Two qubits with XX coupling, and two modes with longitudinal and rotating-wave coupling

With Pauli matrices X, Y, Z and untruncated oscillators a and b, in units of a's quantum,
H = 0.25(Z₁ + Z₂) + X₁X₂ + a†a + 0.5b†b + 0.4(Z₁ − Z₂)(a + a†) + [(0.6X₁ − 0.6iY₁ + 0.3X₂ − 0.3iY₂)b† + h.c.].
Bound the ground energy E from below, by sums of squares and by constraints on the ground state's moments.

Bounds are rounded outwards (lower ones down, upper ones up). Gaps and percentages come from the printed numbers, unless stated otherwise.

H is real and commutes with Z₁Z₂(−1)^(b†b). A Ritz state with up to 16 quanta gives E ≤ −1.989123, which is S ≈ 0.871 below the uncoupled level at −1.118. Dropping the squares A†A with A = 0.4(Z₁ − Z₂) + a and 0.5A†A with A = 1.2X₁ − 1.2iY₁ + 0.6X₂ − 0.6iY₂ + b leaves −2.12 − 1.19Z₁ − 0.11Z₂ + 0.28X₁X₂ − 0.72Y₁Y₂ + 0.32Z₁Z₂, so E ≥ −3.6062, a gap of 1.9 S.

Any other squares A†A may be dropped too, if what remains acts on the qubits alone. Letting A combine a, a†, b, b† and qubit operators of the same symmetry gives −2.4722, closing 70% of that gap. Further terms in A, the best pair first, with the runners-up in brackets:
Z₁b and Z₁b†: −2.1825, 88% closed (in their place, the pair with X₁a would reach about −2.3581 and that with X₁b −2.3581).
X₂a and X₂a†: −2.0732, 95% closed (in their place, the pair with Z₁X₂a would reach about −2.0732 and that with X₂b −2.0784).
iY₁a and iY₁a†: −2.0416, 97% closed (in their place, the pair with X₁a would reach about −2.0429 and that with X₁X₂b −2.0556).
Z₂b and Z₂b†: −2.0261, 98% closed (in their place, the pair with Z₁Z₂b would reach about −2.0276 and that with X₁X₂b −2.0365).
Y₁Y₂b and Y₁Y₂b†: −2.0184, 98% closed (in their place, the pair with iX₁Y₂b would reach about −2.0189 and that with Z₁X₂a −2.0211).

Pruned and rounded, such a certificate is H = R + Σ Qᵢⱼvᵢ†vⱼ, with Q positive semidefinite and given by its lower triangle:
v = (Z₁, Z₂, a),
Q = [0.162; −0.16, 0.162; 0.4, −0.4, 1].
v = (X₁, iY₁, X₁Z₂, Z₁X₂, iZ₁Y₂, b, b†, Z₁b, Z₁b†),
Q = [0.037; −0.062, 1.054; −0.001, −0.133, 0.022; −0.033, 0.473, −0.063, 0.233; 0.09, −0.112, 0.006, −0.121, 0.42; 0.012, −0.289, 0.034, −0.113, −0.033, 0.096; −0.008, 0.238, −0.034, 0.113, −0.033, −0.06, 0.06; −0.081, 0.338, −0.033, 0.19, −0.291, −0.058, 0.077, 0.275; −0.008, 0.258, −0.033, 0.11, 0.009, −0.077, 0.058, 0.06, 0.069].
Expanding reproduces H's terms with oscillators, for example:
Z₁a: 0.4
Z₂a: −0.4
X₁b: 0.012 − 0.008 + 0.338 + 0.258 = 0.6
iY₁b: 0.081 − 0.008 + 0.289 + 0.238 = 0.6
X₂b: 0.19 + 0.11 = 0.3
iY₂b: 0.291 + 0.009 = 0.3
a†a: 1
b†b: 0.096 + 0.06 + 0.275 + 0.069 = 0.5
X₁Z₂b: 0.034 − 0.034 = 0
iY₁Z₂b: 0.033 − 0.033 = 0
What remains is R = −2.219 + 0.01(Z₁ + Z₂) + 0.054(X₁X₂ − Y₁Y₂ + Z₁Z₂), whose lowest eigenvalue gives E ≥ −2.275. This short version closes 82% of the first gap.

Allowing every A that is linear in the oscillators is the same as minimizing ⟨H⟩ over moments of degree 2 with all ⟨A†A⟩ ≥ 0, and gives −1.9979. An eigenstate also has ⟨[H, O]⟩ = 0, which that optimum violates. Of the most violated cases, these four gain most, with shares from unrounded bounds:
[H, Z₂a] = 0.4 − 0.4Z₁Z₂ − Z₂a − 2iX₁Y₂a − 0.6(X₂ab − X₂b†a) − 0.6i(Y₂ab + Y₂b†a) has the mean −0.036. Imposed alone, it closes 4.4% of what is left.
[H, iY₁b] = −0.6 − 0.6Z₁ − 0.3iY₁X₂ − 0.3Y₁Y₂ + 0.5X₁b − 0.5iY₁b − 2Z₁X₂b + 0.8(X₁ab + X₁a†b) − 1.2(Z₁b² + Z₁b†b) has the mean 0.036. Imposed alone, it closes 4.1% of what is left.
[H, iZ₁Y₂b] = −0.3Z₁ + 0.6iX₁Y₂ + 0.6Y₁Y₂ − 0.3Z₁Z₂ + 0.5Z₁X₂b − 0.5iZ₁Y₂b − 0.8(Z₁X₂ab + Z₁X₂a†b) − 1.2i(X₁Y₂b² − X₁Y₂b†b) + 1.2(Y₁Y₂b² + Y₁Y₂b†b) − 0.6(Z₁Z₂b² + Z₁Z₂b†b) has the mean 0.053. Imposed alone, it closes 3.7% of what is left.
[H, Y₁Y₂a] = −0.4i(X₁Y₂ − Y₁X₂) − 0.5i(X₁Y₂a + Y₁X₂a) − Y₁Y₂a − 0.8i(X₁Y₂a² + X₁Y₂a†a − Y₁X₂a² − Y₁X₂a†a) + 0.6i(Y₁Z₂ab + Y₁Z₂b†a) + 1.2i(Z₁Y₂ab + Z₁Y₂b†a) has the mean −0.021. Imposed alone, it closes 1.8% of what is left.
A ground state has ⟨O†[H, O]⟩ ≥ 0 as well, since O cannot lower its energy. The cases that limit the fourth moments are
O = a²: ⟨0.8(Z₁a†²a − Z₂a†²a) + 2a†²a²⟩ ≤ 0.
O = ab: ⟨0.6X₁a†b†a − 0.6iY₁a†b†a + 0.3X₂a†b†a − 0.3iY₂a†b†a + 0.4(Z₁a†b†b − Z₂a†b†b) + 1.5a†b†ab⟩ ≤ 0.
O = b²: ⟨1.2X₁b†²b − 1.2iY₁b†²b + 0.6X₂b†²b − 0.6iY₂b†²b + b†²b²⟩ ≤ 0.

In the table O runs over the products whose commutator fits the degree, and ⟨Oᵢ†[H, Oⱼ]⟩ is a positive matrix.
constraints | moments | lower bound | gap/S | time
degree 2: squares | 65 | −1.9979 | 0.010 | 20 ms
and [H, O] | 65 | −1.9953 | 0.0071 | 20 ms
and O†[H, O] | 65 | −1.9953 | 0.0071 | 40 ms
degree 4: squares alone | 291 | −1.9979 | 0.010 | 0.3 s
and O†[H, O] for O = a², ab, b² | 291 | −1.9923 | 0.0036 | 0.2 s
and [H, O] | 291 | −1.9903 | 0.0014 | 0.3 s
and O†[H, O] | 291 | −1.989145 | 2.5e-5 | 0.8 s
Squares of degree 4 alone gain nothing, as their quartic terms cannot cancel. The solver's residuals are bounded with the ground state's ‖aᵏψ‖ ≤ 0.8ᵏ and ‖bᵏψ‖ ≤ 3.6ᵏ, which follow from taking those powers for O. Maximizing ⟨H⟩ under the last row's constraints gives E ≤ −1.9800 with no trial state.

With ⟨H⟩ held below the Ritz bound, the sixth row encloses these moments of the equal mixture of ground states:
moment | first row's optimum (uncertified) | proved
⟨Z₁⟩ | 0.006 | [0.001, 0.010]
⟨Z₂⟩ | −0.257 | [−0.28, −0.25]
⟨X₁X₂⟩ | −0.314 | [−0.32, −0.29]
⟨Z₁a⟩ | −0.097 | [−0.096, −0.091]
⟨Z₂a⟩ | 0.186 | [0.167, 0.173]
⟨X₁b⟩ | −0.190 | [−0.20, −0.17]
⟨iY₁b⟩ | −1.408 | [−1.43, −1.38]
⟨X₂b⟩ | 0.048 | [0.02, 0.05]
⟨iY₂b⟩ | −1.353 | [−1.39, −1.34]